The order of the low levels of LiH₃⁴⁺ (line with spacings R, 2R and R, R = 1.5 bohr)

Two electrons move in the continuum around fixed nuclei: H(1), Li, H(2) and H(3) lie on a line in that order, with spacings R, 2R and R, where R = 1.5. In atomic units Ĥ = h₁ + h₂ + 1/r₁₂, with h = −∇²/2 − 1/r_H(1) − 3/r_Li − 1/r_H(2) − 1/r_H(3). Energies omit the nuclear repulsion, 1/1.5 + 3/1.5 + 3/3 + 1/4.5 + 3/4.5 + 1/6 ≈ 4.722. The point group is C∞v, of whose rotations about the z axis only multiples of 45° are used to sort the states. Levels are numbered 1¹Σ⁺, 2¹Σ⁺, … in each sector. How much of their order can be proved?

Bounds are rounded outwards (lower ones down, upper ones up). Gaps come from the printed numbers.

The states of h below −1.08 are counted by the eigenvalues above 1 of its Birman–Schwinger kernel. Expanding that in 1540 Sturmians, with a bound on the rest, shows that eigenvalue number 19 is at most 0.945, so there are only 18: 8×σ + 4×π + δ. Gaussian orbitals |i⟩ approximate those, and 7×σ + δ + 3×π more allow for correlation. Bounds on their residuals prove h ≥ Σ eᵢ|i⟩⟨i| − 1.08(1 − P), where P projects on all 33. These are the main ones used below, with their radius about the centre of charge, their mean inverse distance from each kind of centre (which shows where they sit) and their e:

orbital | √⟨r²⟩ | ⟨1/r_H(1)⟩ | ⟨1/r_Li⟩ | ⟨1/r_H(2)⟩ | ⟨1/r_H(3)⟩ | e
1σ | 1.17 | 0.68 | 3.00 | 0.33 | 0.22 | −5.727
2σ | 2.33 | 1.25 | 0.83 | 0.29 | 0.20 | −2.628
3σ | 2.25 | 0.33 | 0.50 | 0.94 | 0.56 | −2.396
1π | 1.92 | 0.55 | 0.83 | 0.31 | 0.22 | −2.181
4σ | 2.4 | 0.33 | 0.63 | 0.64 | 0.61 | −2.059
5σ | 3.0 | 0.40 | 0.42 | 0.53 | 0.61 | −1.566
2π | 2.7 | 0.34 | 0.40 | 0.46 | 0.33 | −1.501

Without repulsion a configuration has its bare energy, the sum of its e. A state with an electron outside P is only known to lie above −5.727 − 1.08 = −6.807, a ceiling on every bound from these orbitals. Bazley's projection restores part of the repulsion: by Cauchy–Schwarz, 1/r₁₂ is at least the operator that is (Q r₁₂ Q)⁻¹ on a set Q of configurations and 0 elsewhere, so that replacement lowers every level. Here Q holds all 1089 products, and the true Ĥ in the same space gives upper bounds (39 s). Each gap is relative to the level's distance below the one-electron ion at −5.726.

level | leading configuration (uncertified) | its bare energy | lower | upper | gap
1¹Σ⁺ | (1σ)² 96% | −5.727 − 5.727 = −11.454 | −9.867 | −9.725 | 3.6%
1³Σ⁺ | 1σ 3σ 71% | −5.727 − 2.396 = −8.123 | −7.778 | −7.773 | 0.24%
2¹Σ⁺ | 1σ 3σ 74% | −5.727 − 2.396 = −8.123 | −7.770 | −7.765 | 0.25%
2³Σ⁺ | 1σ 2σ 78% | −5.727 − 2.628 = −8.355 | −7.667 | −7.655 | 0.62%
3¹Σ⁺ | 1σ 2σ 81% | −5.727 − 2.628 = −8.355 | −7.581 | −7.547 | 1.9%
3³Σ⁺ | 1σ 4σ 81% | −5.727 − 2.059 = −7.786 | −7.301 | −7.293 | 0.51%
4¹Σ⁺ | 1σ 4σ 67% | −5.727 − 2.059 = −7.786 | −7.248 | −7.224 | 1.6%
1³Π | 1σ 1π 93% | −5.727 − 2.181 = −7.908 | −7.243 | −7.230 | 0.86%
1¹Π | 1σ 1π 87% | −5.727 − 2.181 = −7.908 | −7.191 | −7.170 | 1.5%
4³Σ⁺ | 1σ 5σ 87% | −5.727 − 1.566 = −7.293 | −6.925 | −6.907 | 1.5%
5¹Σ⁺ | 1σ 5σ 81% | −5.727 − 1.566 = −7.293 | −6.910 | −6.886 | 2.1%
2³Π | 1σ 2π 89% | −5.727 − 1.501 = −7.228 | −6.873 | −6.856 | 1.5%
2¹Π | 1σ 2π 87% | −5.727 − 1.501 = −7.228 | −6.866 | −6.848 | 1.6%

The same calculation puts every other level at −6.807 or above, so exactly 5·1 + 2·2 + 4·3 + 2·6 = 33 states lie lower, counting each level's spin and spatial degeneracy. The proved order is 1¹Σ⁺ < 1³Σ⁺ < 2¹Σ⁺ < 2³Σ⁺ < 3¹Σ⁺ < 3³Σ⁺ < {4¹Σ⁺, 1³Π} < 1¹Π < {4³Σ⁺, 5¹Σ⁺} < {2³Π, 2¹Π}, with overlapping enclosures in braces. Repulsion puts 2¹Σ⁺ below 3¹Σ⁺, although 1σ 3σ starts 0.232 above 1σ 2σ.

Separate Temple–Lehmann bounds with correlated Gaussians narrow 1¹Σ⁺ to [−9.7358455, −9.7358150], 1³Σ⁺ to [−7.77528, −7.77361], 2¹Σ⁺ to [−7.7672, −7.7655], 3¹Σ⁺ to [−7.5570, −7.5542], 4¹Σ⁺ to [−7.2345, −7.2284] and 1³Π to [−7.234023, −7.233100].

Where one configuration makes up at least half of both a triplet and a singlet of the same symmetry, the best of these enclosures test Hund's rule. The means are those of the pure configuration in each spin:

configuration | levels | ⟨r₁₂⟩ | ⟨1/r₁₂⟩ | singlet − triplet | lower level
1σ 3σ | 1³Σ⁺, 2¹Σ⁺ | 2.81, 2.79 | 0.424, 0.475 | [0.00641, 0.00978] | triplet
1σ 2σ | 2³Σ⁺, 3¹Σ⁺ | 1.65, 1.55 | 0.710, 0.848 | [0.0980, 0.1128] | triplet
1σ 4σ | 3³Σ⁺, 4¹Σ⁺ | 2.72, 2.69 | 0.499, 0.598 | [0.0585, 0.0726] | triplet
1σ 1π | 1³Π, 1¹Π | 1.63, 1.53 | 0.734, 0.860 | [0.042100, 0.064023] | triplet
1σ 5σ | 4³Σ⁺, 5¹Σ⁺ | 3.20, 3.19 | 0.400, 0.414 | [−0.003, 0.039] | undecided
1σ 2π | 2³Π, 2¹Π | 2.97, 2.97 | 0.395, 0.402 | [−0.010, 0.025] | undecided